Which occupied and virtual blocks of T1 and T2 matter: 10 electrons in 8 orbitals of thionyl imide with its N–S–O angle at 100°

Thionyl imide (HNOS, SMILES N=S=O), with its N–S–O angle set to 100°. Bond lengths in Å: N–S 1.52; S–O 1.44. We keep 10 electrons in 8 localized RHF/cc-pVDZ orbitals, and freeze the other 22. Filled in the mean field: 1 = σ(S–O), 2 = σ(N–S), 3 = π(S–O), 4 = sp(S), 5 = π(N–S). Empty: 6 = π*(N–S–O), 7 = σ*(S–O), 8 = σ*(N–S).

H = Σ h_pq E_pq + ½ Σ (pq|rs)(E_pq E_rs − δ_qr E_ps), where E_pq = a_p†a_q + b_p†b_q, and a and b annihilate up and down electrons. Our bounds are for this finite model, defined by these rounded integrals, with h_pq = h_qp, (pq|rs) = (qp|rs) = (rs|pq) and all others zero. Repulsion integrals under 15 were replaced by their mean field. All energies are in millihartree.
h11 = −5302, h22 = −4887, h33 = −4072, h44 = −4157, h55 = −3840, h66 = −3700, h77 = −3811, h88 = −3679, h12 = −112, h14 = −178, h17 = 72, h18 = 79, h24 = −203, h27 = −90, h28 = 110, h35 = −179, h36 = −40, h47 = −194, h48 = 199, h56 = 167, h78 = 104
(11|11) = 845, (11|22) = 366, (11|33) = 618, (11|44) = 381, (11|55) = 321, (11|66) = 407, (11|77) = 625, (11|88) = 390, (22|22) = 769, (22|33) = 305, (22|44) = 382, (22|55) = 532, (22|66) = 446, (22|77) = 378, (22|88) = 596, (33|33) = 621, (33|44) = 305, (33|55) = 284, (33|66) = 378, (33|77) = 503, (33|88) = 328, (44|44) = 613, (44|55) = 344, (44|66) = 380, (44|77) = 406, (44|88) = 402, (55|55) = 480, (55|66) = 418, (55|77) = 330, (55|88) = 461, (66|66) = 422, (66|77) = 391, (66|88) = 427, (77|77) = 533, (77|88) = 389, (88|88) = 529
(13|13) = 69, (17|17) = 143, (25|25) = 61, (26|26) = 15, (28|28) = 132, (35|35) = 18, (36|36) = 91, (37|37) = 27, (45|45) = 28, (46|46) = 51, (47|47) = 45, (48|48) = 43, (56|56) = 118, (58|58) = 26, (67|67) = 21, (68|68) = 25, (78|78) = 25
(11|14) = 18, (11|17) = −121, (11|27) = 27, (11|28) = −58, (11|35) = 31, (11|36) = 92, (11|47) = 76, (11|56) = −65, (11|78) = −38, (22|17) = 52, (22|18) = −25, (22|24) = 24, (22|28) = 83, (22|35) = −18, (22|36) = −62, (22|47) = −15, (22|48) = −72, (22|56) = 65, (22|78) = −25, (33|17) = −123, (33|27) = 18, (33|28) = −29, (33|36) = 133, (33|47) = 55, (33|56) = −43, (33|78) = −28, (44|17) = 67, (44|28) = −75, (44|35) = 36, (44|36) = −46, (44|47) = −21, (44|48) = 22, (44|56) = −91, (44|78) = 28, (55|17) = 38, (55|18) = −15, (55|24) = 15, (55|28) = 55, (55|35) = −18, (55|36) = −60, (55|48) = −46, (55|56) = 65, (55|78) = −15, (66|28) = 22, (66|48) = −23, (66|56) = 19, (77|17) = −70, (77|28) = −48, (77|35) = 22, (77|36) = 55, (77|47) = 38, (77|56) = −54, (77|78) = −20, (88|17) = 37, (88|28) = 54, (88|36) = −44, (88|48) = −38, (88|56) = 38, (88|78) = −15
(13|46) = −19, (13|67) = −29, (14|17) = 16, (14|47) = 19, (16|37) = −16, (17|36) = −84, (24|28) = −15, (24|48) = −21, (25|45) = 16, (25|46) = −21, (25|68) = 34, (26|58) = 19, (28|35) = −34, (28|56) = 96, (34|46) = −19, (35|56) = −42, (36|56) = −16, (45|46) = −36, (47|48) = 21

We want the energy E of the lowest singlet to within 0.4, using only some blocks of the three-index conditions. A block takes each factor from one class of the mean field's orbitals: occupied (o), {1,2,3,4,5}; virtual (v), {6,7,8}. The variational 2-RDM (two-electron reduced density matrix) lower bound, or bootstrap, is a semidefinite program. Its unknowns are the one- and two-body moments (expectation values), and it minimizes ⟨H⟩ under conditions that the true state meets. The moments that it finds, the minimizer, need not be those of any state. They can be taken real, and averaged over spin rotations and the changes of orbitals' signs that leave H unchanged. We start with the sum rules ⟨N⟩ = 10, ⟨E_pq N⟩ = 10⟨E_pq⟩ and ⟨S²⟩ = 0, and with ⟨O†O⟩ ≥ 0 for every O that removes two electrons (the P condition), adds two (Q) or moves one (G). At each step we try further conditions, shortlist them, and from that list keep the cheapest that meets the target, or else the cheapest that gains at least two thirds as much as the best. A new block can be a matrix of its own, or share one with other blocks, which adds the entries between them. If it joins the last matrix that we kept, we count only the rise in cost.

For orbital 1, say, α1 = a1†a1, β1 = b1†b1, α1′ = 1 − α1, n1 = E11, m1 = 2 − n1, S1 is its spin, and z1 and d1 project on zero and double occupation. A configuration lists the number of electrons in each orbital. The upper bound comes from a trial state, here the lowest singlet eigenvector, at −26271.792. Its main configurations, with their weights rounded down, are 22222000 91.9%, 22220200 2.4%, 22022200 1.2%, 22121200 1.0%, 21221101 0.85%, 12122110 0.69%. Numbers are computed in floating point unless they are called proved. Proved bounds are rounded outwards. Unproved energies and gains can be off by 1 in their last digit, as we round them so that they add up. Working uses the printed numbers, an expectation value given without working uses the unrounded moments, and a 0 may be a small number rounded.

Step 1. P, Q and G give −26281.159, which leaves a gap of 9.367. We show a few of the moments, rounded, in units of 10⁻⁴. We mostly pick ones that differ a lot from the trial state's, or that a test below depends on.
moment | meaning | trial state | minimizer
d8 | σ*(N–S) doubly occupied | 44 | 80
n6 | electrons in π*(N–S–O) | 1240 | 1454
m5n8 | holes in π(N–S) times electrons in σ*(N–S) | 122 | 238
n7n8 | electrons in σ*(S–O) times electrons in σ*(N–S) | 8 | 268
S6·S8 | spin correlation of π*(N–S–O) and σ*(N–S) | −34 | −52
E63² | a pair from π(S–O) to π*(N–S–O) | −2158 | −2525
E82² | a pair from σ(N–S) to σ*(N–S) | −1132 | −1319
Against the trial state, the minimizer changes the terms of H that move no electrons by +15.55. Among the others, it saves most on moving a pair from π(S–O) to π*(N–S–O) (−3.35), then a pair from σ(N–S) to σ*(N–S) (−2.48), then a pair from σ(S–O) to σ*(S–O) (−2.40).
With K = n6 + n7 + n8 electrons excited, ⟨K(K − 1)⟩/⟨K⟩ would be 1 for double excitations alone. It is 1.04 in the trial state and 1.61 in the minimizer, whose excitations come in larger bunches.

To find the numbered tests, we scan thousands of simple three-index inequalities at the minimizer, and pick a few that it breaks, favouring short ones with a large estimated gain.

Erdahl's T2 condition is ⟨O†O + OO†⟩ ≥ 0 for any sum O of products of a creator followed by two annihilators. The three-body terms cancel.
(1) This tests the spins and occupations of π(N–S), σ*(S–O) and σ*(N–S) with the T2 operators u = E75a8 and v = E78a5, writing (u,v) for ⟨u†v + vu†⟩.
(u,u) = ⟨n8 + ½ m5n7 − ½ m5n8 − ½ n7n8 − 2 S5·S7⟩ = 239 + ½(70) − ½(238) − ½(268) − 2(1) = 19
(v,v) = ⟨n8 + ½ m5n7 − ½ m5n8 − ½ n7n8 − 2 S7·S8⟩ = 239 + ½(70) − ½(238) − ½(268) − 2(11) = −1, which is already impossible
(u,v) = ⟨−½ n8 − ¼ m5n7 + ¼ m5n8 + ¼ n7n8 + S5·S7 − S5·S8 + S7·S8⟩ = −½(239) − ¼(70) + ¼(238) + ¼(268) + 1 − 43 + 11 = −41.5
For O = u + v, (O,O) = 19 + (−1) + 2(−41.5) = −65, which is impossible. The trial state gives 88.

(2) This tests the spins and occupations of σ(N–S), π*(N–S–O) and σ*(N–S) with the T2 operators u = b8†a6a8 and v = b2†a2a6.
(u,u) = ⟨α6α8β8′ + α6′α8′β8⟩ = ⟨½ n8 − d8 + ⅔ S6·S8⟩ = ½(239) − 80 + ⅔(−52) ≈ 4.8
(v,v) = ⟨α2β2′α6 + α2′β2α6′⟩ = ⟨½ m2 − z2 + ⅔ S2·S6⟩ = ½(193) − 45 + ⅔(31) ≈ 72
(u,v) = ⟨a2†b8†b2a8⟩ = ⟨−⅔ S2·S8⟩ = −⅔(−57) = 38
For O = 2u − v, (O,O) = 4(4.8) + 72 − 4(38) ≈ −61, which is impossible. The trial state gives 21.9.

T1 is like T2, but for products of three annihilators.
A condition's cost is its number of Lagrange multipliers: one for an equation or inequality, and r(r + 1)/2 for each spin block with r rows, which makes 6304 for P, Q and G. Its least eigenvalue is that of its matrix at the current minimizer, in the moments' units, with a row for each distinct product of operators. Its gain is the rise in the bound when we add it and solve again.
condition | cost | least eigenvalue | gain
T1 on ooo | 875 | 9227 | 0.000
T1 on oov | 3315 | −38 | 1.240
T1 on ovv | 1155 | −33 | 0.458
T1 on vvv | 37 | 9163 | 0.000
T2 on o†oo | 9150 | −15 | 0.185
T2 on o†ov | 14175 | −37 | 1.413
T2 on o†vv | 1155 | 9160 | 0.000
T2 on v†oo | 3315 | 9142 | 0.000
T2 on v†ov | 5130 | −48 | 1.360
T2 on v†vv | 423 | −11 | 0.032
We keep T1 on oov, and the gap falls to 8.127.

Step 2.
moment | meaning | trial state | minimizer
d7 | σ*(S–O) doubly occupied | 43 | 75
m2n7 | holes in σ(N–S) times electrons in σ*(S–O) | 4 | 161
m5n6 | holes in π(N–S) times electrons in π*(N–S–O) | 1354 | 1597
n7n8 | electrons in σ*(S–O) times electrons in σ*(N–S) | 8 | 256
E63² | a pair from π(S–O) to π*(N–S–O) | −2158 | −2487
⟨K(K − 1)⟩/⟨K⟩ is 1.56, against 1.04 in the trial state.

(3) This tests the amplitude for moving an electron from sp(S) to σ*(S–O) with the T2 operators u = b1†a1a3, v = b7†a3a7 and w = b4†a3a7.
(u,u) = ⟨α1β1′α3 + α1′β1α3′⟩ = ⟨½ m1 − z1 + ⅔ S1·S3⟩ = ½(161) − 42 + ⅔(−30) = 18.5
(v,v) = ⟨α3α7β7′ + α3′α7′β7⟩ = ⟨½ n7 − d7 + ⅔ S3·S7⟩ = ½(240) − 75 + ⅔(20) ≈ 58
(w,w) = ⟨α3β4′α7 + α3′β4α7′⟩ = ⟨½ m3 − ¼ m3m4 − ¼ m3n7 + ¼ m4n7 + ⅓ S3·S4 + ⅓ S3·S7 + ⅓ S4·S7⟩ = ½(607) − ¼(79) − ¼(226) + ¼(158) + ⅓(−4) + ⅓(20) + ⅓(−9) ≈ 269
(u,v) = ⟨a1†b7†b1a7⟩ = ⟨−⅔ S1·S7⟩ = −⅔(−51) = 34
(u,w) = ⟨a7†b1†b4a1⟩ = ⟨−⅙ E74m1 + ⅓ E71E14⟩ = −⅙(9) + ⅓(−2) ≈ −2.2
(v,w) = ⟨b7†b4α3′ − b7†b4α7⟩ = ⟨−½ E74n7 + ⅓ E74m3 − ⅙ E73E34⟩ = −½(−8) + ⅓(175) − ⅙(44) = 55
For O = 7u − 5v + w, (O,O) = 49(18.5) + 25(58) + 269 − 70(34) + 14(−2.2) − 10(55) ≈ −335, which is impossible. The trial state gives 256.

(4) This tests the amplitude for moving an electron from π(S–O) to π(N–S) with the T2 operators u = E26a5 and v = E23a6.
(u,u) = ⟨m5 − ½ m2m5 + ½ m2n6 − ½ m5n6 − 2 S2·S6⟩ = 837 − ½(137) + ½(150) − ½(1597) − 2(26) = −7, which is already impossible
(v,v) = ⟨m3 − ½ m2m3 + ½ m2n6 − ½ m3n6 − 2 S2·S3⟩ = 607 − ½(90) + ½(150) − ½(1129) − 2(11) = 50.5
(u,v) = ⟨½ E53 − ½ E52E23 + ½ E63E56⟩ = ½(443) − ½(−26) + ½(−406) = 31.5
For O = 2u − v, (O,O) = 4(−7) + 50.5 − 4(31.5) = −103.5, which is impossible. The trial state gives 168.

From here on we list a block on its own only if its least eigenvalue is negative, and among the six lowest for single blocks. We try only a few shared matrices: up to five that add a block to the last matrix that we kept and, from step 3, up to two that pair new blocks of the other type, T1 or T2. Where there are more to choose from, we compare their least eigenvalues, and favour low ones. We solve with 12 conditions, and list 8.
condition | cost | least eigenvalue | gain
T1 on ovv | 1155 | −17 | 0.122
T2 on o†oo | 9150 | −9.0 | 0.100
T2 on o†ov | 14175 | −25 | 0.778
T2 on v†ov | 5130 | −19 | 0.359
T2 on v†vv | 423 | −5.8 | 0.004
T1 on oov and ooo in one matrix | 4175 | −2.8 | 0.080
T1 on oov and ovv in one matrix | 4980 | −29 | 0.761
T1 on oov and vvv in one matrix | 667 | −4.7 | 0.132
We keep T1 on oov and ovv in one matrix, and the gap falls to 7.366.

Step 3.
moment | meaning | trial state | minimizer
n6 | electrons in π*(N–S–O) | 1240 | 1413
m3n6 | holes in π(S–O) times electrons in π*(N–S–O) | 857 | 1107
n6n7 | electrons in π*(N–S–O) times electrons in σ*(S–O) | 106 | 250
n7n8 | electrons in σ*(S–O) times electrons in σ*(N–S) | 8 | 207
E63² | a pair from π(S–O) to π*(N–S–O) | −2158 | −2473
⟨K(K − 1)⟩/⟨K⟩ is 1.52, against 1.04 in the trial state.

(5) This tests the amplitude for moving two electrons from σ(S–O) and π(S–O) to π*(N–S–O) and σ*(S–O) with the T2 operators u = b6†a1a7, v = b1†a1a3 and w = b1†a6a7.
(u,u) = ⟨α1β6′α7 + α1′β6α7′⟩ = ⟨½ n7 + ¼ m1n6 − ¼ m1n7 − ¼ n6n7 + ⅓ S1·S6 + ⅓ S1·S7 + ⅓ S6·S7⟩ = −4, which is already impossible
(v,v) = ⟨α1β1′α3 + α1′β1α3′⟩ = ⟨½ m1 − z1 + ⅔ S1·S3⟩ = 19
(w,w) = ⟨β1′α6α7 + β1α6′α7′⟩ = ⟨1 − ½ m1 − ½ n6 − ½ n7 + ¼ m1n6 + ¼ m1n7 + ¼ n6n7 + ⅓ S1·S6 + ⅓ S1·S7 + ⅓ S6·S7⟩ = 9231
(u,v) = ⟨−a7†b1†b6a3⟩ = ⟨−⅙ E13E76 − ⅓ E73E16⟩ = −7
(u,w) = ⟨−a6†b6†b1a1⟩ = ⟨−½ E61²⟩ = −147
(v,w) = ⟨a6†a7†a3a1⟩ = ⟨⅙ E61E73 − ⅙ E71E63⟩ = −284
For O = 20u + 11v + w, (O,O) = 400(−4) + 121(19) + 9231 + 440(−7) + 40(−147) + 22(−284) = −5278, which is impossible. The trial state gives 7637.

(6) This tests the amplitude for moving two electrons from σ(N–S) and π(N–S) to π*(N–S–O) and σ*(N–S) with the T2 operators u = E23a6, v = E26a3 and w = E83a5.
(u,u) = ⟨m3 − ½ m2m3 + ½ m2n6 − ½ m3n6 − 2 S2·S3⟩ = 65
(v,v) = ⟨m3 − ½ m2m3 + ½ m2n6 − ½ m3n6 − 2 S2·S6⟩ = 29
(w,w) = ⟨2 − m3 − m5 − n8 + ½ m3m5 + ½ m3n8 + ½ m5n8 − 2 S3·S8⟩ = 18570
(u,v) = ⟨−½ m3 + ¼ m2m3 − ¼ m2n6 + ¼ m3n6 + S2·S3 + S2·S6 − S3·S6⟩ = 61
(u,w) = ⟨−½ E82E65⟩ = 849
(v,w) = ⟨−½ E62E85⟩ = −48
For O = 19u − 19v − w, (O,O) = 361(65) + 361(29) + 18570 − 722(61) − 38(849) + 38(−48) = −25624, which is impossible. The trial state gives 24995.

We solve with 12 conditions, and list 7.
condition | cost | least eigenvalue | gain
T2 on o†oo | 9150 | −8.0 | 0.078
T2 on o†ov | 14175 | −15 | 0.563
T2 on v†ov | 5130 | −9.4 | 0.147
T1 on oov, ovv and ooo in one matrix | 6125 | −36 | 1.507
T1 on oov, ovv and vvv in one matrix | 1042 | −5.8 | 0.188
T2 on o†ov and v†oo in one matrix | 30990 | −26 | 1.392
T2 on o†oo and v†ov in one matrix | 27780 | −24 | 1.378
We keep T1 on oov, ovv and ooo in one matrix, and the gap falls to 5.859.

Step 4.
moment | meaning | trial state | minimizer
d7 | σ*(S–O) doubly occupied | 43 | 66
n6 | electrons in π*(N–S–O) | 1240 | 1399
n7n8 | electrons in σ*(S–O) times electrons in σ*(N–S) | 8 | 160
E63² | a pair from π(S–O) to π*(N–S–O) | −2158 | −2436
E31E76 | electrons from σ(S–O) to π(S–O) and from π*(N–S–O) to σ*(S–O) | 206 | 261
Against the trial state, the minimizer changes the terms of H that move no electrons by +11.85. Among the others, it saves most on moving a pair from π(S–O) to π*(N–S–O) (−2.53), then a pair from σ(S–O) to σ*(S–O) (−1.91), then a pair from π(N–S) to π*(N–S–O) (−1.83).
⟨K(K − 1)⟩/⟨K⟩ is 1.44, against 1.04 in the trial state.

(7) This tests the amplitude for moving two electrons from σ(S–O) and π*(N–S–O) to π(S–O) and σ*(S–O) with the T2 operators u = b7†a1a7, v = b7†a4a7 and w = b6†a3a7.
(u,u) = ⟨α1α7β7′ + α1′α7′β7⟩ = ⟨½ n7 − d7 + ⅔ S1·S7⟩ = ½(211) − 66 + ⅔(−53) ≈ 4.2
(v,v) = ⟨α4α7β7′ + α4′α7′β7⟩ = ⟨½ n7 − d7 + ⅔ S4·S7⟩ = ½(211) − 66 + ⅔(−6) = 35.5
(w,w) = ⟨α3β6′α7 + α3′β6α7′⟩ = ⟨½ n7 + ¼ m3n6 − ¼ m3n7 − ¼ n6n7 + ⅓ S3·S6 + ⅓ S3·S7 + ⅓ S6·S7⟩ = ½(211) + ¼(1053) − ¼(168) − ¼(212) + ⅓(−68) + ⅓(20) + ⅓(−28) ≈ 248
(u,v) = ⟨a4†a1α7 − a4†a1β7⟩ = ⟨−⅙ E41n7 − ⅓ E71E47⟩ = −⅙(42) − ⅓(−52) ≈ 10.3
(u,w) = ⟨−a3†b7†b6a1⟩ = ⟨−⅓ E31E76 − ⅙ E71E36⟩ = −⅓(261) − ⅙(−292) ≈ −38
(v,w) = ⟨−a3†b7†b6a4⟩ = ⟨−⅓ E34E76 − ⅙ E74E36⟩ = −⅓(−49) − ⅙(50) = 8
For O = 6u − 2v + w, (O,O) = 36(4.2) + 4(35.5) + 248 − 24(10.3) + 12(−38) − 4(8) = −194, which is impossible. The trial state gives 202.

We solve with 10 conditions, and list 6.
condition | cost | least eigenvalue | gain
T2 on o†oo | 9150 | −6.9 | 0.038
T2 on o†ov | 14175 | −9.2 | 0.239
T2 on v†ov | 5130 | −11 | 0.371
T1 on oov, ovv, ooo and vvv in one matrix | 1372 | −6.6 | 0.265
T2 on o†oo and o†ov in one matrix | 45825 | −18 | 1.001
T2 on o†ov and v†ov in one matrix | 36180 | −15 | 0.976
The last addition has raised the gain of T2 on v†ov from 0.147 to 0.371. We keep T2 on o†ov and v†ov in one matrix, and the gap falls to 4.883.

Step 5.
moment | meaning | trial state | minimizer
n6 | electrons in π*(N–S–O) | 1240 | 1384
m1n8 | holes in σ(S–O) times electrons in σ*(N–S) | 3 | 102
n7n8 | electrons in σ*(S–O) times electrons in σ*(N–S) | 8 | 149
E63² | a pair from π(S–O) to π*(N–S–O) | −2158 | −2377
E65² | a pair from π(N–S) to π*(N–S–O) | −3064 | −3206
⟨K(K − 1)⟩/⟨K⟩ is 1.36, against 1.04 in the trial state.

We solve with 9 conditions, and list 5.
condition | cost | least eigenvalue | gain
T2 on o†oo | 9150 | −1.7 | 0.006
T2 on o†ov, v†ov and o†oo in one matrix | 45150 | −13 | 1.328
T2 on o†ov, v†ov and o†vv in one matrix | 13755 | −9.7 | 0.357
T2 on o†ov, v†ov and v†oo in one matrix | 24915 | −17 | 0.765
T2 on o†ov, v†ov and v†vv in one matrix | 7983 | −4.2 | 0.267
We keep T2 on o†ov, v†ov and o†oo in one matrix, and the gap falls to 3.555.

Step 6.
moment | meaning | trial state | minimizer
n6 | electrons in π*(N–S–O) | 1240 | 1341
m1n8 | holes in σ(S–O) times electrons in σ*(N–S) | 3 | 67
n7n8 | electrons in σ*(S–O) times electrons in σ*(N–S) | 8 | 91
E63² | a pair from π(S–O) to π*(N–S–O) | −2158 | −2279
E82E65 | electrons from σ(N–S) to σ*(N–S) and from π(N–S) to π*(N–S–O) | −1685 | −1746
⟨K(K − 1)⟩/⟨K⟩ is 1.27, against 1.04 in the trial state.

We solve with 7 conditions, and list 3.
condition | cost | least eigenvalue | gain
T2 on o†ov, v†ov, o†oo and o†vv in one matrix | 20130 | −19 | 1.851
T2 on o†ov, v†ov, o†oo and v†oo in one matrix | 35790 | −17 | 1.330
T2 on o†ov, v†ov, o†oo and v†vv in one matrix | 11808 | −2.2 | 0.474
We keep T2 on o†ov, v†ov, o†oo and o†vv in one matrix, and the gap falls to 1.704.

Step 7.
moment | meaning | trial state | minimizer
d6 | π*(N–S–O) doubly occupied | 514 | 544
m4 | holes in sp(S) | 70 | 88
n6 | electrons in π*(N–S–O) | 1240 | 1299
E63 | an electron from π(S–O) to π*(N–S–O) | −720 | −736
E82E65 | electrons from σ(N–S) to σ*(N–S) and from π(N–S) to π*(N–S–O) | −1685 | −1710
Against the trial state, the minimizer changes the terms of H that move no electrons by +4.32. Among the others, it saves most on moving an electron from π(S–O) to π*(N–S–O) (−0.73), then two electrons from σ(N–S) and π(N–S) to π*(N–S–O) and σ*(N–S) (−0.57), then an electron from π(N–S) to π*(N–S–O) (−0.46).

We solve with 5 conditions, and list 2.
condition | cost | least eigenvalue | gain
T2 on o†ov, v†ov, o†oo, o†vv and v†oo in one matrix | 39615 | −7.1 | 0.777
T2 on o†ov, v†ov, o†oo, o†vv and v†vv in one matrix | 13158 | −2.5 | 0.511
We keep T2 on o†ov, v†ov, o†oo, o†vv and v†oo in one matrix, and the gap falls to 0.927.

We stop here, at our limit of seven steps.

T2′ extends T2 by letting each of its two squares add its own single annihilators, on any of the same orbitals, to O.
These seven additions cost 155495, and fall short of the target. Leaving out each matrix in turn would lose 0.019 and 4.932. For comparison, P, Q and G would leave 5.594 with all of T1 at a cost of 15792, or 0.305 with all of T2′ at a cost of 164856.

For the conditions that we kept, the Lagrange multipliers write H as a constant plus terms with nonnegative expectation values (a sum-of-squares certificate, too long to print). Rounding them and the trial state, checking in exact arithmetic and rounding the result outwards proves −26272.720 ≤ E ≤ −26271.791.
Evaluating the certificate in the trial state shows where the remaining gap is, rounded so as to add up: 0.016 in P, 0.024 in Q, 0.177 in G, 0.037 in T1 on oov, ovv and ooo in one matrix and 0.673 in T2 on o†ov, v†ov, o†oo, o†vv and v†oo in one matrix.